How a potential on C5 polarizes the rest of benzocyclobutadiene

Benzocyclobutadiene, C₈H₆, has the SMILES C1=Cc2ccccc12, whose order numbers its heavy atoms. It is held planar, with these (y, z) in Å and their images under y → −y: C1 (0.68, 2.12), C3 (−0.71, 0.60), C4 (−1.45, −0.55), C5 (−0.69, −1.77). Hydrogens lie on the outer bisectors, with C–H = 1.09 Å. Ĥ is the Coulomb Hamiltonian of 8 π electrons (46 more are frozen) in 8 orbitals: π₁² π₂² π₃² π₄² of Hartree–Fock (RHF) in cc-pVDZ, and the 4 virtual π combinations closest to the STO-3G space. Its rounded integrals define a finite-basis problem, not the continuum one. Energies are in Eh, with totals counted from E(RHF) = −306.358 Eh. The Fock levels are π₁ −0.528 (22% each on C3 and C8), π₂ −0.416 (23% each on C5 and C6), π₃ −0.342 (32% each on C4 and C7), π₄ −0.270, π₅ 0.174 (23% each on C1 and C2), π₆ 0.255 (30% each on C4 and C7), π₇ 0.319 (24% each on C5 and C6) and π₈ 0.495 (20% each on C3 and C8). Percentages are uncertified weights of orbitals on atoms and, below, of vectors in excitations i → a of the RHF determinant (only the largest are listed).

ψ is the lowest of 900 ¹A₁ states (in C₂v), with energy E₀. Let O_b be the number of π electrons on atom b, in Löwdin-orthogonalized projections of the valence STO-3G functions. Adding −εO_a to Ĥ, where a is C5, changes ⟨O_b⟩ by εR_b to first order. Bound R_b, first when b is C8. Bounds are rounded outwards. Widths are taken from the printed bounds; other table entries, intermediate steps and diagnostics use unrounded values.

As an exception, the self-response's ratio to the uncoupled one comes from the printed numbers. Its range is rounded outwards.

R_b = 2⟨f|K⁻¹|g⟩, where K = Ĥ − E₀, and f and g are the parts of O_aψ and O_bψ orthogonal to ψ. An untimed diagonalization, then verified, supplies ψ and the gap in K ⪰ Δ for each symmetry in which f has a part:
symmetry | states | lowest state | Δ | f consists of | ‖f‖ | ‖g‖ | ⟨f, g⟩
¹A₁ | 899 | 35% π₃ → π₅ | 0.233 | 26% π₃ → π₇ and 21% π₂ → π₆ | 0.2549 | 0.3586 | −0.0107
¹B₂ | 864 | 87% π₄ → π₅ | 0.260 | 25% π₂ → π₇ and 16% π₄ → π₇ | 0.5389 | 0.4852 | −0.0178

For any x and y, with residuals r = f − Kx and s = g − Ky, J = ⟨f, y⟩ + ⟨x, s⟩ is off by ⟨r|K⁻¹|s⟩. As ‖2K⁻¹ − 1/Δ‖ ≤ 1/Δ, R_b lies in 2J + (⟨r, s⟩ ± ‖r‖‖s‖)/Δ, summed over symmetries (Barnsley–Robinson). With x = y = 0 this is (−0.01071 ± 0.2549×0.3586)/0.233 + (−0.01776 ± 0.5389×0.4852)/0.260 ≈ [−1.52, 1.29]. Taking x = f/ω, with f's mean excitation energy ω = 0.491 and 0.517, and y likewise, gives −0.2173 + (−0.0005434 ± 0.04563×0.07544)/0.233 + (−0.01031 ± 0.1264×0.1540)/0.260 ≈ [−0.35, −0.16]. Later rows make J stationary in larger spaces: the span of O_cψ over all atoms c, or excitations of the determinant. Widths are relative to the uncertified R_b = −0.281.
x and y | dimension | ms | 2J | centre shift | ± | R_b | relative width | R_a
x = y = 0 | 0 | 8 | 0 | −0.114 | 1.398 | [−1.52, 1.29] | 1000% | [0.00, 2.80]
x ∝ f, y ∝ g | 2 | 9 | −0.217 | −0.042 | 0.09 | [−0.35, −0.16] | 68% | [1.38, 1.53]
span of all O_cψ | 7 | 9 | −0.218 | −0.056 | 0.08 | [−0.36, −0.19] | 60% | [1.40, 1.53]
singles | 16 | 15 | −0.222 | −0.107 | 0.7 | [−1.03, 0.38] | 502% | [1.13, 2.56]
up to doubles | 152 | 14 | −0.233 | −0.087 | 0.596 | [−0.92, 0.28] | 427% | [1.18, 2.42]
up to triples | 568 | 19 | −0.278 | −0.011 | 0.065 | [−0.36, −0.22] | 50% | [1.44, 1.58]
up to quadruples | 1194 | 36 | −0.2809 | −0.0022 | 0.0391 | [−0.323, −0.243] | 28% | [1.451, 1.535]
up to quintuples | 1610 | 63 | −0.28142 | −0.00028 | 0.00127 | [−0.2830, −0.2804] | 0.93% | [1.4618, 1.4644]

The 7 vectors made from the correlated ψ give an interval 7.1 times narrower than the 152 excitations of the determinant.

For all atoms, beside the uncertified sum over uncoupled RHF orbitals:
b | bonds from C5 | ⟨f, g⟩ | uncoupled | x ∝ f, y ∝ g | span of all O_cψ | up to quintuples | first of all the trial spaces to fix the sign
C5 | 0 | 0.3554 | 1.499 | [1.38, 1.53] | [1.40, 1.53] | [1.4618, 1.4644] | x ∝ f, y ∝ g
C4 | 1 | −0.1128 | −0.292 | [−0.52, −0.37] | [−0.50, −0.37] | [−0.4402, −0.4374] | x ∝ f, y ∝ g
C6 | 1 | −0.2255 | −0.929 | [−0.99, −0.84] | [−0.99, −0.85] | [−0.9201, −0.9175] | x ∝ f, y ∝ g
C3 | 2 | 0.0070 | 0.026 | [−0.01, 0.18] | [0.01, 0.18] | [0.1045, 0.1071] | span of all O_cψ
C7 | 2 | 0.0069 | 0.023 | [0.02, 0.16] | [0.03, 0.16] | [0.0940, 0.0968] | x ∝ f, y ∝ g
C2 | 3 | −0.0046 | −0.042 | [−0.13, 0.03] | [−0.13, 0.02] | [−0.0697, −0.0674] | up to quadruples
C8 | 3 | −0.0285 | −0.294 | [−0.35, −0.16] | [−0.36, −0.19] | [−0.2830, −0.2804] | x ∝ f, y ∝ g
C1 | 4 | 0.0020 | 0.010 | [−0.06, 0.10] | [−0.04, 0.10] | [0.0424, 0.0447] | up to quadruples

The signs provably alternate with the number of bonds. By the best bounds on R_a, the self-response is 0.97 to 0.98 times the uncoupled one.